Anticommuting sets for the transverse-field Ising model on an infinite chain with bonds up to third neighbours

Each site has a spin ½ with Pauli matrices X, Y, Z, and a string is a product of these. H is the sum of h over all shifts of the site numbers. Enclose the ground-state energy per site, e₀, for
  (a) h = −3Z₁Z₂ − 3Z₁Z₃ − 3Z₁Z₄ − 5X₁
  (b) h = −3Z₁Z₂ − 3Z₁Z₃ − 3Z₁Z₄ − 4X₁
  (c) h = −2Z₁Z₂ − 2Z₁Z₃ − Z₁Z₄ − 3X₁
  (d) h = −Z₁Z₂ − Z₁Z₃ − Z₁Z₄ − 3X₁

Bounds are rounded outwards (lower ones down, upper ones up). Percentages come from the rounded numbers as printed.

(a) Giving each term its own lowest eigenvalue, e₀ ≥ −14. After averaging the state over shifts, a string and its shifts have the same mean. These terms anticommute:
  Z₁Z₂ with X₁, X₂
  Z₁Z₃ with X₁, X₃
  Z₁Z₄ with X₁, X₄
A sum Σ aP of mutually anticommuting strings squares to Σ a², so it is at least −√(Σ a²). Splitting the terms into such groups,
  −5X₁ − 3Z₁Z₂ ≥ −√(25 + 9) = −√34
  −3Z₁Z₃ − 3Z₁Z₄ ≥ −6 (term by term)
and e₀ ≥ −6 − √34 ≥ −11.8310.

Putting a = ⟨P⟩ gives Σ⟨P⟩² ≤ 1 on any such set. These inequalities can be added with weights, even where the sets overlap. The weighted sets
  1 × {Z₁Z₂, X₁}
  1 × {Z₁Z₃, X₁}
  1 × {Z₁Z₄, X₁}
add up to ⟨Z₁Z₂⟩² + ⟨Z₁Z₃⟩² + ⟨Z₁Z₄⟩² + 3⟨X₁⟩² ≤ 3. By Cauchy–Schwarz, with each squared coupling divided by its coefficient in that sum,
  ⟨h⟩² ≤ 3·(9 + 9 + 9 + 25/3) = 106,
so e₀ ≥ −√106 ≥ −10.2957.

For an upper bound, take these blocks side by side (unnormalized, with Z = 1 on ↑), repeated every two sites:
  7|↑⟩ + |↓⟩ on site 1, with ⟨X₁⟩ = 7/25, ⟨Z₁⟩ = 24/25
  7|↑⟩ + |↓⟩ on site 2, with ⟨X₂⟩ = 7/25, ⟨Z₂⟩ = 24/25
A term's mean is the product of its parts' means in the blocks. The terms of h and of its shift by 1 give e₀ ≤ [−3·(24/25)·(24/25) − 3·(24/25)·(24/25) − 3·(24/25)·(24/25) − 5·(7/25) − 3·(24/25)·(24/25) − 3·(24/25)·(24/25) − 3·(24/25)·(24/25) − 5·(7/25)]/2 = −9.6944.

Hence −10.2957 ≤ e₀ ≤ −9.6944, a gap of 6.2% of the trial energy's depth below the spectrum's mean (at 0). A ring of 12 sites gives −9.697 (uncertified).

(b) Term by term, e₀ ≥ −13. Grouping the terms,
  −4X₁ − 3Z₁Z₂ ≥ −√(16 + 9) = −5
  −3Z₁Z₃ − 3Z₁Z₄ ≥ −6 (term by term)
and e₀ ≥ −11.

The weighted sets
  1 × {Z₁Z₂, X₁}
  1 × {Z₁Z₃, X₁}
  1 × {Z₁Z₄, X₁}
add up to ⟨Z₁Z₂⟩² + ⟨Z₁Z₃⟩² + ⟨Z₁Z₄⟩² + 3⟨X₁⟩² ≤ 3. By Cauchy–Schwarz,
  ⟨h⟩² ≤ 3·(9 + 9 + 9 + 16/3) = 97,
so e₀ ≥ −√97 ≥ −9.8489.

For an upper bound, take these blocks side by side, repeated every two sites:
  7|↑⟩ + |↓⟩ on site 1, with ⟨X₁⟩ = 7/25, ⟨Z₁⟩ = 24/25
  7|↑⟩ + |↓⟩ on site 2, with ⟨X₂⟩ = 7/25, ⟨Z₂⟩ = 24/25
The terms of h and of its shift by 1 give e₀ ≤ [−3·(24/25)·(24/25) − 3·(24/25)·(24/25) − 3·(24/25)·(24/25) − 4·(7/25) − 3·(24/25)·(24/25) − 3·(24/25)·(24/25) − 3·(24/25)·(24/25) − 4·(7/25)]/2 = −9.4144.

Hence −9.8489 ≤ e₀ ≤ −9.4144, a gap of 4.6% of the trial energy's depth below the spectrum's mean (at 0). A ring of 12 sites gives −9.446.

(c) Term by term, e₀ ≥ −8. Grouping the terms,
  −3X₁ − 2Z₁Z₂ ≥ −√(9 + 4) = −√13
  −2Z₁Z₃ − Z₁Z₄ ≥ −3 (term by term)
and e₀ ≥ −3 − √13 ≥ −6.6056.

The weighted sets
  2 × {Z₁Z₂, X₁}
  2 × {Z₁Z₃, X₁}
  1 × {Z₁Z₄, X₁}
add up to 2⟨Z₁Z₂⟩² + 2⟨Z₁Z₃⟩² + ⟨Z₁Z₄⟩² + 5⟨X₁⟩² ≤ 5. By Cauchy–Schwarz,
  ⟨h⟩² ≤ 5·(4/2 + 4/2 + 1 + 9/5) = 34,
so e₀ ≥ −√34 ≥ −5.8310.

For an upper bound, take these blocks side by side, repeated every two sites:
  6|↑⟩ + |↓⟩ on site 1, with ⟨X₁⟩ = 12/37, ⟨Z₁⟩ = 35/37
  6|↑⟩ + |↓⟩ on site 2, with ⟨X₂⟩ = 12/37, ⟨Z₂⟩ = 35/37
The terms of h and of its shift by 1 give e₀ ≤ [−2·(35/37)·(35/37) − 2·(35/37)·(35/37) − (35/37)·(35/37) − 3·(12/37) − 2·(35/37)·(35/37) − 2·(35/37)·(35/37) − (35/37)·(35/37) − 3·(12/37)]/2 = −7457/1369 ≤ −5.4470.

Hence −5.8310 ≤ e₀ ≤ −5.4470, a gap of 7.0% of the trial energy's depth below the spectrum's mean (at 0). A ring of 12 sites gives −5.452.

(d) Term by term, e₀ ≥ −6. Grouping the terms,
  −3X₁ − Z₁Z₂ ≥ −√(9 + 1) = −√10
  −Z₁Z₃ − Z₁Z₄ ≥ −2 (term by term)
and e₀ ≥ −2 − √10 ≥ −5.1623.

The weighted sets
  1 × {Z₁Z₂, X₁}
  1 × {Z₁Z₃, X₁}
  1 × {Z₁Z₄, X₁}
add up to ⟨Z₁Z₂⟩² + ⟨Z₁Z₃⟩² + ⟨Z₁Z₄⟩² + 3⟨X₁⟩² ≤ 3. By Cauchy–Schwarz,
  ⟨h⟩² ≤ 3·(1 + 1 + 1 + 9/3) = 18,
so e₀ ≥ −3√2 ≥ −4.2427.

For an upper bound, take these blocks side by side, repeated every two sites:
  4|↑⟩ + |↓⟩ on site 1, with ⟨X₁⟩ = 8/17, ⟨Z₁⟩ = 15/17
  4|↑⟩ + |↓⟩ on site 2, with ⟨X₂⟩ = 8/17, ⟨Z₂⟩ = 15/17
The terms of h and of its shift by 1 give e₀ ≤ [−(15/17)·(15/17) − (15/17)·(15/17) − (15/17)·(15/17) − 3·(8/17) − (15/17)·(15/17) − (15/17)·(15/17) − (15/17)·(15/17) − 3·(8/17)]/2 = −1083/289 ≤ −3.7474.

Hence −4.2427 ≤ e₀ ≤ −3.7474, a gap of 13% of the trial energy's depth below the spectrum's mean (at 0). A ring of 12 sites gives −3.764.